Error bounds on the quadrupole moment Θ_zz of xenon difluoride

Xenon difluoride, XeF₂, is linear, in the order F–Xe–F along z. It has F–Xe = 1.99 Å. Ĥ is the Coulomb Hamiltonian of 10 electrons (34 more are frozen) in 10 orbitals: 2πg⁴ 6σg² 3πu⁴ of Hartree–Fock (RHF) in def2-TZVP (whose core potential replaces a further 28 electrons, not counted in the labels), and the span of their 5 most occupied MP2 natural virtuals. Its rounded integrals define a finite-basis problem, not the continuum one. Energies are in mEh, with totals counted from E(RHF) = −527.071 Eh. The Fock levels are 2πg −633, 6σg −545, 3πu −510, 5σu 180, 3πg 746 and 4πu 1251. Percentages are uncertified weights of vectors in excitations i → a of the RHF determinant (only the largest are listed).

ψ is the lowest of 2584 ¹Ag states (in D₂h), and A is the quadrupole moment Θ_zz, ½Σq(3z² − r²) over all charges q, about the centre of nuclear charge (in ea₀²). Operators are projected on these states. Enclose ⟨A⟩ in ψ from the means E, a and standard deviations σ, Δ of Ĥ, A in trial states φ: configuration interaction with at most a given number of unpaired electrons, the seniority. A sharp floor under the second level may be used. Bounds are rounded outwards. Widths are taken from the printed bounds; other table entries, intermediate steps and diagnostics use unrounded values.

As an exception, ratios quoted in the text come from the printed numbers. Bounds on sin θ and the margin after ± are rounded up, and the worst-case cos θ down.

The one-electron matrix of A has the rounded eigenvalues −14 (×2), −13.12, −12.74 (×2), −6.4 (×2), −6.24, −2.66 (×2), and the nuclei and frozen electrons add 79.77. Filling the unrounded ones from either end with 5 pairs gives A₋ = −53.5 ≤ A ≤ A₊ = 31.1. Shell by shell, RHF gives 79.773 (nuclei and frozen electrons) − 4×13.350 (2πg) − 2×13.118 (6σg) − 4×2.755 (3πu) ≈ −10.9. The determinant's Δ² = 4×2.12² (2πg → 3πg) + 4×0.987² (3πu → 4πu) ≈ 4.68², and its σ² = 435² is 22% 2πg 6σg → 5σu 4πu, 18% 2πg 3πu → 3πg 4πu and 17% 2πg² → 4πu². The second ¹Ag level (91% 3πu² → 5σu²), rounded down, is β = 688. A verified Cholesky factorization of Ĥ − β plus a rank-one term proves that only ψ lies below it (this step needs the whole matrix, and is not timed below).

Write ψ = φ cos θ + χ sin θ, with χ ⊥ φ. Any admixture of levels above β adds to the spread of φ's energy, so (Temple, Eckart) tan θ ≤ σ/(β − E), which for seniority 0 is 347.2/(688 + 30.7): at worst, sin θ = 0.4350 and cos θ = 0.9004. If B ⪰ 0 has mean b in φ, Cauchy–Schwarz gives ⟨B⟩ ≥ ⟨ψ|B|φ⟩²/b ≥ (b cos θ − Δ sin θ)²/b for a positive bracket (Weinhold). Here a = −10.62 and Δ = 4.970. For B = A + 53.5 the bracket is 42.88×0.9004 − 4.970×0.4350 = 36.45, so ⟨A⟩ ≥ −53.5 + 36.45²/42.88 ≈ −22.6. For B = 31.1 − A the bracket is 41.72×0.9004 − 4.970×0.4350 = 35.40, so ⟨A⟩ ≤ 31.1 − 35.40²/41.72 ≈ 1.1. Without Δ, the bound a ± (A₊ − A₋) sin θ = −10.62 ± 36.8 is 3.1 times as wide.

The same steps for each trial state, with the milliseconds taken to find it, give:
φ | dimension | ms | E | σ | a | Δ | sin θ ≤ | lower | upper
RHF | 1 | <0.1 | 0.0 | 435 | −10.89 | 4.68 | 0.535 | −27.2 | 5.2
seniority 0 | 252 | 3 | −30.7 | 347 | −10.62 | 4.97 | 0.435 | −22.6 | 1.1
seniority 2 | 532 | 15 | −30.9 | 346 | −10.62 | 4.95 | 0.434 | −22.5 | 1.0
seniority 4 | 1732 | 430 | −77.5 | 45.4 | −10.66 | 4.66 | 0.0592 | −11.4 | −9.9
seniority 6 | 2332 | 1100 | −77.6 | 39.2 | −10.66 | 4.66 | 0.0512 | −11.3 | −10.0

Every interval contains the RHF value, −10.89, so the direction of the correlation shift is not decided. ⟨A⟩ is negative, as seniority 4 is the first to prove. The width at seniority 6 is 5.8 times 0.225, the distance from RHF's −10.885 to the uncertified true −10.660.

Diagonalization (uncertified) gives E₀ = −77.96 and ⟨A⟩ = −10.660, and locates the slack. For some of the trial states, the table compares the bound on sin θ that an exact E₀ would allow with the true value, and then shows what the error χ is made of and how much it changes ⟨A⟩:
φ | E − E₀ | Eckart's √((E − E₀)/(β − E₀)) | true sin θ | χ | unsigned cosine of χ and (A − a)φ | linear term, sin 2θ ⟨χ, Aφ⟩ | ⟨A⟩ − a
seniority 0 | 47 | 0.25 | 0.14 | 97% doubles | 0.071 | −0.10 | −0.041
seniority 2 | 47 | 0.25 | 0.14 | 97% doubles | 0.066 | −0.093 | −0.035
seniority 4 | 0.45 | 0.025 | 0.010 | 90% quadruples | 0.0075 | −0.00070 | −0.00045
seniority 6 | 0.32 | 0.021 | 0.0085 | 96% quadruples | 0.013 | −0.0010 | −0.0010

At seniority 2, the bound on sin θ is 3.1 times the truth: it allows for an error only 766 above E₀, while the root-mean-square excitation is 2450. For seniority 2, (A − a)φ is 83% singles and χ mainly doubles, and taking the two as parallel overstates the linear term 15-fold.

With seniority 6's sin θ ≤ 0.0512, other observables are bounded too:
observable | range | RHF | a | Δ | lower | upper
kinetic energy, ½Σp² over the 10 active electrons (in Eh) | [15.6, 51.5] | 26.4 | 26.5 | 4.96 | 25.9 | 27.1
spatial extent, Σr² over the 10 active electrons, about the centre of nuclear charge (in a₀²) | [99.3, 161] | 124.49 | 124.33 | 1.63 | 124.10 | 124.60